Order of two Bloch levels at Γ in an orthorhombic lattice with space group Pma2

A particle in the infinite continuum has H = −∇² + V, with

V = 0.1 C₁ + 0.05 C₂ + 0.05 C₃ − 0.1 C₄
C₁ = cos y
C₂ = cos z
C₃ = sin z
C₄ = sin x sin y sin z

The coordinates are the phases bᵢ·r of the cell's reciprocal basis, so ∇² = ∂x² + 0.75∂y² + 1.25∂z², with energies in units of ħ²b₁²/2m. Reciprocal vectors G = (h, j, l) have integer entries, and |G|² = h² + 0.75j² + 1.25l².

At Bloch vector k = (0, 0, 0), sector A is even under (x, y, z) → (−x + π, y, z) and (x + π, −y, z). Sector B is even under (−x + π, y, z), and odd under (x + π, −y, z). Bound their lowest levels, E_A and E_B, and Δ = E_B − E_A.

Bounds and percentage ranges are rounded outwards (lower limits down, upper ones up). Percentages, and bounds on Δ for this V, come from the printed numbers.

Term by term V ≥ −(0.1×1 + 0.05×1 + 0.05×1 + 0.1×1) = −0.3, and subdividing the cell proves V ≥ v = −0.202.

Sector A has symmetrized waves of kinetic energy 0, 0.75, 1.25, …, of which nine are needed.

function | kinetic energy t | mean square
f₁ = 1 | 0 | 1
f₂ = cos y | 0.75 | 1/2
f₃ = cos z | 1.25 | 1/2
f₄ = sin z | 1.25 | 1/2
f₅ = cos y cos z | 2 | 1/4
f₆ = cos y sin z | 2 | 1/4
f₇ = sin x sin y sin z | 3 | 1/8
f₈ = cos 2y | 3 | 1/2
f₉ = sin x sin 2y sin z | 5.25 | 1/8

C₁f₁ = f₂
C₂f₁ = f₃
C₃f₁ = f₄
C₄f₁ = f₇
Vf₁ = 0.1 f₂ + 0.05 f₃ + 0.05 f₄ − 0.1 f₇
C₁f₂ = (1/2) f₁ + (1/2) f₈
C₂f₂ = f₅
C₃f₂ = f₆
C₄f₂ = (1/2) f₉
Vf₂ = 0.05 f₁ + 0.05 f₅ + 0.05 f₆ + 0.05 f₈ − 0.05 f₉

So f₁ has energy θ = 0, and squared couplings (after normalization) w₂ = 0.1²/2 = 0.005, w₃ = 0.05²/2 = 0.00125, w₄ = 0.05²/2 = 0.00125 and w₇ = 0.1²/8 = 0.00125. Orthogonal to f₁ and f₂, H ≥ t + v ≥ 1.25 − 0.202 = 1.048. So E = −0.0095 is a lower bound if the Schur complement of H − E on f₁ and f₂ is nonnegative. Each other function lowers that by at most the product of its couplings over t + v − E, which leaves [[a, b], [b, c]], with
a = 0.0095 − 0.0025/1.0575 − 0.00125/2.8075 ≥ 0.00669
c = 0.37975 − 0.00125/1.8075 − 0.00125/2.8075 − 0.0003125/5.0575 ≥ 0.37855
b = 0.05
As a > 0 and ac ≥ b², E_A ≥ −0.0095. From above, f₁ + u f₂ has energy (0.1 u + 0.375 u²)/(1 + 0.5 u²), and u = −0.13 gives E_A ≤ −0.0066.

Sector B starts at t = 0.75, 1, 1.75, …, of which eleven are needed.

function | t | mean square
g₁ = sin y | 0.75 | 1/2
g₂ = sin y sin z | 2 | 1/4
g₃ = sin y cos z | 2 | 1/4
g₄ = sin x sin z | 2.25 | 1/4
g₅ = sin x cos y sin z | 3 | 1/8
g₆ = sin 2y | 3 | 1/2
g₇ = sin 2y sin z | 4.25 | 1/4
g₈ = sin 2y cos z | 4.25 | 1/4
g₉ = sin x cos 2y sin z | 5.25 | 1/8
g₁₀ = sin 3y | 6.75 | 1/2
g₁₁ = sin x cos 3y sin z | 9 | 1/8

C₁g₁ = (1/2) g₆
C₂g₁ = g₃
C₃g₁ = g₂
C₄g₁ = (1/2) g₄ − (1/2) g₉
Vg₁ = 0.05 g₂ + 0.05 g₃ − 0.05 g₄ + 0.05 g₆ + 0.05 g₉
C₁g₆ = (1/2) g₁ + (1/2) g₁₀
C₂g₆ = g₈
C₃g₆ = g₇
C₄g₆ = (1/2) g₅ − (1/2) g₁₁
Vg₆ = 0.05 g₁ − 0.05 g₅ + 0.05 g₇ + 0.05 g₈ + 0.05 g₁₀ + 0.05 g₁₁

Here θ = 0.75, and w₂ = 0.05²/2 = 0.00125, w₃ = 0.05²/2 = 0.00125, w₄ = 0.05²/2 = 0.00125, w₆ = 0.05² = 0.0025 and w₉ = 0.05²/4 = 0.000625. Keeping g₁ and g₆, with E = 0.7454 below 1 − 0.202:
a = 0.0046 − 0.0025/1.0526 − 0.00125/1.3026 − 0.000625/4.3026 ≥ 0.00112
c = 2.2546 − 0.000625/2.0526 − 0.0025/3.3026 − 0.0025/5.8026 − 0.000625/8.0526 ≥ 2.25303
b = 0.05
As a > 0 and ac ≥ b², E_B ≥ 0.7454. From above, g₁ + u g₆ has energy (0.75 + 0.1 u + 3 u²)/(1 + u²), and u = −0.022 gives E_B ≤ 0.7489.

So far 0.752 ≤ Δ ≤ 0.7584, which already puts A lower. Now let P project on a sector's n functions of least kinetic energy, listed above or not. Ritz's upper bound ignores the rest. Schur's lower bound keeps the couplings to them, but lowers V to −0.202 among them. Aronszajn's lowers W = V + 0.202 ≥ 0 to WP(PWP)⁻¹PW, and also bounds the second level, which Temple's inequality needs.

sector | n | Ritz (upper) | Schur | Aronszajn | Temple | (upper − best lower)/splitting | time
A | 1 | 0.000 | −0.012 | −0.012 | −0.016 | 1.6% | 9 ms
A | 4 | −0.00857 | −0.00906 | −0.00906 | −0.01032 | 0.065% | 13 ms
A | 10 | −0.0090238 | −0.0090264 | −0.0090264 | −0.0090407 | 0.00034% | 9 ms
B | 1 | 0.7500 | 0.7453 | 0.7454 | 0.6067 | 0.61% | 6 ms
B | 3 | 0.7500 | 0.7452 | 0.7454 | 0.7212 | 0.61% | 4 ms
B | 7 | 0.7472 | 0.7457 | 0.7458 | 0.7342 | 0.19% | 5 ms
B | 16 | 0.7459092 | 0.7459076 | 0.7459076 | 0.7458738 | 0.00021% | 7 ms

Hence 0.7549314 ≤ Δ ≤ 0.7549356, and A is lower. Among all the levels at this k (uncertified), E_A is band 1 and E_B is band 2.

First-order perturbation theory gives Δ = 0.75. Second order gives 0 − 0.005/0.75 − 0.0025/1.25 − 0.00125/3 ≈ −0.00908333 for A, which is provably too low, by 0.0075% to 0.0079% of |Δ|. For B it gives 0.75 − 0.0025/1.25 − 0.00125/1.5 − 0.0025/2.25 − 0.000625/4.5 ≈ 0.74591667, which is provably too high, by 0.00098% to 0.0013% of |Δ|.

With λV in place of V, the two unrounded second-order sums predict Δ ≈ 0.75 + 0.005 λ².

λ | predicted | certified Δ
−1 | 0.755 | [0.754, 0.755]
0.25 | 0.750 | [0.750, 0.751]
0.5 | 0.751 | [0.751, 0.752]
1 | 0.755 | [0.754, 0.755]
2 | 0.770 | [0.768, 0.769]
4 | 0.830 | [0.814, 0.815]